Sum-rule bounds on the π polarizability of OHCHCHCHCHBH₂

C₄H₇BO is the planar all-trans zigzag OH–CH–CH–CH–CH–BH₂, numbered 1 to 6 in that order. Its chain bonds lie in the yz plane at ±30° to +y, with the even atoms towards +z, and all its angles are 120°, with the zigzag continued by the H on O1. It has O1–C2 = 1.34, C2–C3 = 1.36, C3–C4 = 1.44, C4–C5 = 1.37, C5–B6 = 1.53, O–H = 0.97, C–H = 1.09 and B–H = 1.19 Å. Ĥ is the Coulomb Hamiltonian of 6 π electrons (38 more are frozen) in 6 orbitals: π₁² π₂² π₃² of Hartree–Fock (RHF) in cc-pVDZ, and the 3 virtual π combinations closest to the STO-3G space. Its rounded integrals define a finite-basis problem, not the continuum one. Energies are in Eh, with totals counted from E(RHF) = −255.055 Eh. The Fock levels are π₁ −0.596 (75% on O1), π₂ −0.432 (34% on C4), π₃ −0.301 (33% on C5), π₄ 0.151 (35% on B6), π₅ 0.300 (37% on B6) and π₆ 0.411 (31% on C5). Percentages are uncertified weights of orbitals on atoms and, below, of vectors in excitations i → a of the RHF determinant (only the largest are listed).

ψ is the lowest of 175 ¹A′ states (in Cs). An excited state n, at ω above it, has strength s = |⟨n|Y|ψ⟩|², where Y sums the electrons' coordinates. Bound α_yy = 2Σs/ω, and likewise α_zz, in atomic units, from the sums m_k = Σsωᵏ, which are expectation values in ψ, and a sharp floor under ω. Bounds are rounded outwards. Widths are taken from the printed bounds; other table entries, intermediate steps and diagnostics use unrounded values.

Y takes ψ into 174 excited ¹A′ states, as 88% π₃ → π₄. The lowest (87% π₃ → π₄) has ω ≥ Δ = 0.280. Both ψ and Δ come from an untimed diagonalization, and are then verified. The sums are m₀ = 7.16007, m₁ = 2.16019, m₂ = 0.689127 and m₃ = 0.242710. Putting every ω at Δ gives Unsöld's α_yy ≤ 2m₀/Δ = 14.320/0.280 ≈ 51.2. The mean is a₁ = m₁/m₀ = 0.30170, so by convexity α_yy ≥ 14.320/0.30170 ≈ 47.4. With the variance b₁² = m₂/m₀ − a₁² ≈ 0.005224, the worst case is a 2×2 matrix with elements a₁, b₁ and a* that has one level at Δ. That needs a* = 0.280 + 0.005224/(0.30170 − 0.280) ≈ 0.5207, so α_yy ≤ 14.320/(0.30170 − 0.005224/0.5207) ≈ 49.1. From m₃ the true element is a₂ ≈ 0.6288, and 14.320/(0.30170 − 0.005224/0.6288) ≈ 48.80 is a lower bound again. In general the sums through m_2k fix k Lanczos steps, and α_yy = 2m₀/(a₁ − b₁²/(a₂ − b₂²/…)). As the derivatives of 1/ω alternate in sign, this is too low when cut off after a_k (Gauss), and too high when closed by the a* that puts a pole at Δ (Radau):
k | a_k | b_k | a* | α_yy ≥ | ≤ | width/middle
1 | 0.3017 | 0.07227 | 0.5207 | 47.4 | 49.1 | 3.5%
2 | 0.6288 | 0.2490 | 0.8540 | 48.80 | 49.00 | 0.41%
3 | 1.061 | 0.3588 | 0.9030 | 48.951 | 48.976 | 0.051%
4 | 1.358 | 0.4900 | 0.8073 | 48.9667 | 48.9718 | 0.010%

The 4 steps take 0.2 ms. At k = 2, Gauss puts the rounded strengths 6.855 at 0.286 and 0.306 at 0.644, and Radau 6.467 at 0.280, 0.671 at 0.488 and 0.022 at 1.017. The uncertified spectrum's main lines are 6.42 at 0.280 (87% π₃ → π₄), 0.199 at 0.400 (42% π₃ → π₅) and 0.203 at 0.490 (51% π₂ → π₅). Radau's pole at Δ gives 94% of its bound, and the real level 94% of α_yy. The upper side has 11% of the unrounded slack. The oscillator strengths sum to 2m₁ = 4.32, against 6 active electrons.

Z takes ψ into 174 excited ¹A′ states, as 42% π₂ → π₆, 22% π₃ → π₅ and 9.8% π₁ → π₅. The lowest (87% π₃ → π₄) has ω ≥ Δ = 0.280. Here m₀ = 1.329, so α_zz ≤ 2.659/0.280 ≈ 9.50, and then:
k | a_k | b_k | a* | α_zz ≥ | ≤ | width/middle
1 | 0.5526 | 0.1169 | 0.3302 | 4.81 | 5.21 | 8.0%
2 | 0.6219 | 0.2767 | 0.5425 | 5.010 | 5.073 | 1.2%
3 | 1.123 | 0.4959 | 0.7040 | 5.036 | 5.051 | 0.30%

By each table's last row, the difference α_yy − α_zz lies in [43.9157, 43.9358], and its sign is settled at k = 1. At a frequency ν < 0.280, 2/ω becomes 1/(ω − ν) + 1/(ω + ν). At k = 4, the ν² coefficient of α_yy lies in [598.62, 599.40], and α_yy(ν) in:
ν | k = 1 | k = 2 | k = 4
0.084 | [51.4, 53.8] | [53.32, 53.65] | [53.600, 53.613]
0.17 | [69.5, 76.8] | [74.9, 76.4] | [76.12, 76.23]
0.25 | [151, 235] | [201, 232] | [225.8, 230.4]

Changing O1–C2 from 1.34 Å, with new orbitals:
O1–C2 | Δ | m₀ | a₁ | b₁ | α_yy at k = 1 | at k = 4
1.20 Å | 0.265 | 7.903 | 0.2890 | 0.0806 | [54.6, 57.1] | [56.882, 56.893]
1.50 Å | 0.293 | 6.537 | 0.3144 | 0.0686 | [41.5, 42.9] | [42.7258, 42.7293]
1.60 Å | 0.298 | 6.260 | 0.3206 | 0.0676 | [39.0, 40.2] | [40.0697, 40.0733]

So α_yy falls at each step from 1.20 Å to 1.60 Å.